7 repelling beads joined by 8 springs

Classical beads a to g move in three dimensions. Each of the springs ab, bc, bf, bg, cd, cf, cg, de has the energy r²/2, and each of the 21 pairs of beads adds −ln r, r being their distance. Springs can cross. Enclose the lowest energy E₀.

Bounds are rounded outwards (lower ones down, upper ones up), the best c down, and energies in other dimensions up. Gaps come from the printed bounds.

For any w > 0, −ln r ≥ m(w) − wr²/2 with m = (1 + ln w)/2, and equality at w = 1/r². Giving each pair a weight w leaves Σ m(w) plus a quadratic form in the positions, with the matrix Ω = L − L(w), where L is the springs' graph Laplacian and L(w) that of the weights. So Ω ⪰ 0 proves E₀ ≥ Σ m(w).

Equal weights. The degrees are 1, 4, 4, 2, 1, 2, 2, and det(λ − L) = λ(λ − 2)(λ⁵ − 14λ⁴ + 69λ³ − 142λ² + 115λ − 28). Its lowest nonzero root, 0.4221, must cover the eigenvalue 7w of L(w), so w = 0.0603 and E₀ ≥ −18.99.

Paths. There are 8, 8, 4, 1 pairs at graph distances D = 1, 2, 3, 4. Try w = c/D². By Cauchy–Schwarz a pair's r² is at most D times the sum of r² along a shortest path, so it loads each spring there by c/D, shared equally among such paths. The loads, divided by c, are
cd: 1 + 4/2 + 4/3 + 1/4 = 4.5833
ab: 1 + 3/2 + 1/3 + 1/4 = 3.0833
bc: 1 + 2/2 + 2/3 + 1/4 = 2.9167
de: 1 + 1/2 + 3/3 + 1/4 = 2.75
cf cg: 1 + (3/2)/2 + 1/3 = 2.0833
bf bg: 1 + (3/2)/2 = 1.75
Loads up to 1 keep Ω ⪰ 0, so c ≈ 0.2182. The unrounded c gives m ≈ −0.2612, −0.9544, −1.3598, −1.6475 and E₀ ≥ −16.82. Testing Ω directly allows c = 0.3063, for −13.25.

Free weights. E is convex in the Gram matrix of the beads, so its minimum in 6 dimensions is easy to find, and its unrounded distances give the best w, here rounded down.
pairs | D | r | w | m
ab | 1 | 1.815 | 0.303 | −0.0970
bc | 1 | 1.717 | 0.339 | −0.0409
bf bg | 1 | 1.242 | 0.648 | 0.2831
cd | 1 | 2.358 | 0.179 | −0.3602
cf cg | 1 | 1.341 | 0.556 | 0.2065
de | 1 | 1.588 | 0.396 | 0.0368
ac | 2 | 3.532 | 0.0801 | −0.7622
af ag | 2 | 2.771 | 0.13 | −0.5201
bd | 2 | 4.075 | 0.0602 | −0.9050
ce | 2 | 3.946 | 0.0642 | −0.8729
df dg | 2 | 3.429 | 0.085 | −0.7326
fg | 2 | 1.926 | 0.269 | −0.1565
ad | 3 | 5.889 | 0.0288 | −1.2737
be | 3 | 5.663 | 0.0311 | −1.2353
ef eg | 3 | 4.973 | 0.0404 | −1.1045
ae | 4 | 7.477 | 0.0178 | −1.5143
Ω has the diagonal 0.31, 1.971, 2.226, 1.166, 0.41, 0.272, 0.272, and exact elimination finds only the positive pivots 0.310, 0.405, 1.63, 0.842, 0.001, 0.001. So E₀ ≥ −10.917. Weights of 14 digits (<0.01 s) give −10.900249, and with the best of 150 descents in 3D,
−10.900249 ≤ E₀ ≤ −10.900248.

Relative to the spring energy, which the virial theorem fixes at 10.5, the gap is 77% with equal weights, 56% with paths, 22% with the best c and under 0.0001% with free weights. The relaxed optimum spans 2 dimensions (numerically), with Σx² = 38.2, 1.85 along its principal axes. In a ground state the form ½ Σ Ω_ij x_i·x_j of the 14-digit weights can't exceed their gap, 1×10⁻⁶. Past its lowest 3, the eigenvalues of that Ω exceed 0.11, so the squared distances from a plane sum to at most 2×10⁻⁵. In 1D the best found is −9.602.